Building the Kantorovich potential of three electrons on 10 sites of a triangular lattice

A finite lattice model has three electrons, at most one per site. Along two unit vectors at 60°, the sites are A (3,0), B (1,1), C (2,1), D (3,1), E (1,2), F (2,2), G (0,3), H (1,3), J (2,3), K (1,4):

     A
  B C D
   E F
  G H J
     K

The gate-screened pair energy 100(1/r − 1/√(r² + 16)) is rounded to w = 76, 35, 28, 17, 13, 10 at squared distances r² = 1, 3, 4, 7, 9, 12. The mean occupations are ρ = A 0.1, B 0.2, C 0.2, D 0.2, E 0.3, F 0.3, G 0.4, H 0.7, J 0.3, K 0.3. A plan is a mixture of configurations (lists of occupied sites) with these means, and V is the least mean repulsion of any plan. No quantum state with these occupations has less.

The pair energies are
   B  C  D  E  F  G  H  J  K
A 35 76 76 28 35 13 17 17 10
B    76 28 76 35 35 28 17 13
C       76 76 76 28 35 28 17
D          35 76 17 28 35 17
E             76 76 76 35 28
F                35 76 76 35
G                   76 28 35
H                      76 76
J                         76

Given any potential u on the sites, call a configuration's repulsion minus its sum of u its net energy. If c is the lowest of the 120 net energies, averaging gives V ≥ c + Σ u_i ρ_i. Start from the Hartree potential Σ_{j≠i} w_ij ρ_j, rounded: u = A 82, B 100, C 133, D 104, E 166, F 164, G 123, H 142, J 138, K 119. The lowest are CGJ, EFK, with c = 84 − 133 − 123 − 138 = −310, so V ≥ −310 + 400.3 = 90.3.

If every lowest configuration has at most k electrons in a set S, but ρ(S) > k, raising u on S by δ gains δ(ρ(S) − k), until a fuller configuration ties. Each step scans many sets for an S with a large gain. It lists the configurations that are lowest, then one that ties with them soonest and its present net energy.
1. S = H has ρ = 0.7 but gets none from CGJ, EFK. CHJ has 1 there, at 139 − 133 − 142 − 138 = −274, so δ = 36. Now u = (82, 100, 133, 104, 166, 164, 123, 178, 138, 119), c = −310, V ≥ 115.5.
2. S = BGHK has ρ = 1.6 but gets 1 from CGJ, CHJ, EFK. BFH has 2 there, at 139 − 100 − 164 − 178 = −303, so δ = 7. Now u = (82, 107, 133, 104, 166, 164, 130, 185, 138, 126), c = −317, V ≥ 119.7.
3. S = BEGHJK has ρ = 2.2 but gets 2 from BFH, CGJ, CHJ, EFK. BHJ has 3 there, at 121 − 107 − 185 − 138 = −309, so δ = 8. Now u = (82, 115, 133, 104, 174, 164, 138, 193, 146, 134), c = −333, V ≥ 121.3.
4. S = AGH has ρ = 1.2 but gets at most 1 from BFH, BHJ, CGJ, CHJ, EFK. AEH has 2 there, at 121 − 82 − 174 − 193 = −328, so δ = 5. Now u = (87, 115, 133, 104, 174, 164, 143, 198, 146, 134), c = −338, V ≥ 122.3.
5. S = DGHK has ρ = 1.6 but gets 1 from AEH, BFH, BHJ, CGJ, CHJ. CHK has 2 there, at 128 − 133 − 198 − 134 = −337, so δ = 1. Now u = (87, 115, 133, 105, 174, 164, 144, 199, 146, 135), c = −339, V ≥ 122.9.
6. S = EFGHJK has ρ = 2.3 but gets 2 from AEH, BFH, BHJ, CGJ, CHJ, CHK, DEH. FGK has 3 there, at 105 − 164 − 144 − 135 = −338, so δ = 1. Now u = (87, 115, 133, 105, 175, 165, 145, 200, 147, 136), c = −341, V ≥ 123.2.
7. S = GH has ρ = 1.1 but gets 1 from AEH, BFH, BHJ, CGJ, CHJ, CHK, DEH, FGK. CGH has 2 there, at 139 − 133 − 145 − 200 = −339, so δ = 2. Now u = (87, 115, 133, 105, 175, 165, 147, 202, 147, 136), c = −343, V ≥ 123.4.

The lowest configurations can now be mixed into ρ, and such a plan attains the bound:
probability | configuration | repulsion | sum of u
0.3 | FGK | 35 + 35 + 35 = 105 | 448
0.2 | BHJ | 28 + 17 + 76 = 121 | 464
0.2 | DEH | 35 + 28 + 76 = 139 | 482
0.1 | AEH | 28 + 17 + 76 = 121 | 464
0.1 | CGH | 28 + 35 + 76 = 139 | 482
0.1 | CHJ | 35 + 28 + 76 = 139 | 482
Hence V = 0.3·105 + 0.2·121 + 0.2·139 + 0.1·121 + 0.1·139 + 0.1·139 = 123.4, which is 76.49 below the mean field, Σ_{i<j} w_ij ρ_i ρ_j = 199.89. Relative to that 76.49, the gap was 43% initially, 4.8% after step 2, 1.4% after step 4 and 0.26% after step 6.